Is there a bond in the 6gφ state of CH⁶⁺?

An electron in ℝ³ has H = −½Δ − 6/r_A − 1/r_B in atomic units, with A and B fixed R apart. In ξ = (r_A+r_B)/R and η = (r_B−r_A)/R, the level that becomes 6g in the united atom, 6gφ, has axial angular momentum m = 3, one node in ξ and one node in η. With its energy E(R), does W = E + 6/R have a well, or dip under its limit at infinite R?

Bounds are rounded outwards (lower ones down, upper ones up), with distances after "good to" rounded up. The percentage and the limit on t come from the printed numbers, and are rounded down.

5fφ and 6gφ never cross, so at large R they end at −18/25 (n = 5 on A) and −1/2 (n = 6 on A), 6gφ with parabolic numbers n₁ = 1, n₂ = 1. There W ≈ −1/2 + 5/R + 35/(2R³) (uncertified), which repels at long range through the charges 1 and 5 of the fragments.

With E = −2p²/R², 2r_Ar_B(H−E) is the sum of X = −∂(ξ²−1)∂ + 9/(ξ²−1) + p²(ξ²−1) − 7Rξ on ξ > 1 and Y = −∂(1−η²)∂ + 9/(1−η²) + p²(1−η²) − 5Rη on |η| < 1. X's second eigenvalue α and Y's second β grow with p and cancel at the level, so 6gφ lies above a trial energy exactly when α + β > 0 there. On Laguerre and Legendre series, X and Y are diagonal plus a sum of squares. Dropping the squares beyond a cut gives exact floors under α and β, and zeroing the coefficients beyond it gives ceilings. At R = 70.1, cuts at N Laguerre and L Legendre terms give:
N | L | W ≥ | W ≤ | above −1/2?
3 | 15 | −0.6763 | −0.3771 | undecided
3 | 17 | −0.5258 | −0.4036 | undecided
3 | 19 | −0.5003 | −0.4190 | undecided
3 | 21 | −0.4497 | −0.4258 | yes
3 | 24 | −0.4300 | −0.4283 | yes
3 | 27 | −0.4288 | −0.4286 | yes

By the virial theorem the product RE falls as R grows, with slope −⟨−½Δ⟩. So a floor under E at R keeps W ≥ −1/2 inwards as far as (RE + 6)/(−1/2). From R = 80:
E(80) ≥ −0.513, so RW ≥ 80×(−0.513) + 6 = −35.04, good to 70.1.
E(70.1) ≥ −0.515, so RW ≥ 70.1×(−0.515) + 6 = −30.1015, good to 60.3.
E(60.3) ≥ −0.517, so RW ≥ 60.3×(−0.517) + 6 = −25.1751, good to 50.4.
E(50.4) ≥ −0.52, so RW ≥ 50.4×(−0.52) + 6 = −20.208, good to 40.5.
E(40.5) ≥ −0.525, so RW ≥ 40.5×(−0.525) + 6 = −15.2625, good to 30.6.
E(30.6) ≥ −0.533, so RW ≥ 30.6×(−0.533) + 6 = −10.3098, good to 20.7.
E(20.7) ≥ −0.547, so RW ≥ 20.7×(−0.547) + 6 = −5.3229, good to 11.
E(11) ≥ −0.582, so RW ≥ 11×(−0.582) + 6 = −0.402, good to 1.
E(1) ≥ −0.68, so RW ≥ 1×(−0.68) + 6 = 5.32, which isn't negative.
These 9 steps (0.2 s) prove W ≥ −1/2 for all R ≤ 80. They exclude neither a well above −1/2 nor one beyond 80. The 5/R alone would allow steps of 5/(1/2) ≈ 10; the first is 9.9, and the shortest but the last 9.7.

At R = 70.1, E ≤ −0.51421 lies at least 0.0142 under −1/2, which is at least 16.5% of the repulsion 6/70.1. Multiplying both charges by t and dividing R by t multiplies E by t² and the repulsion by t³, so 6gφ would dip under its limit for t < 0.165.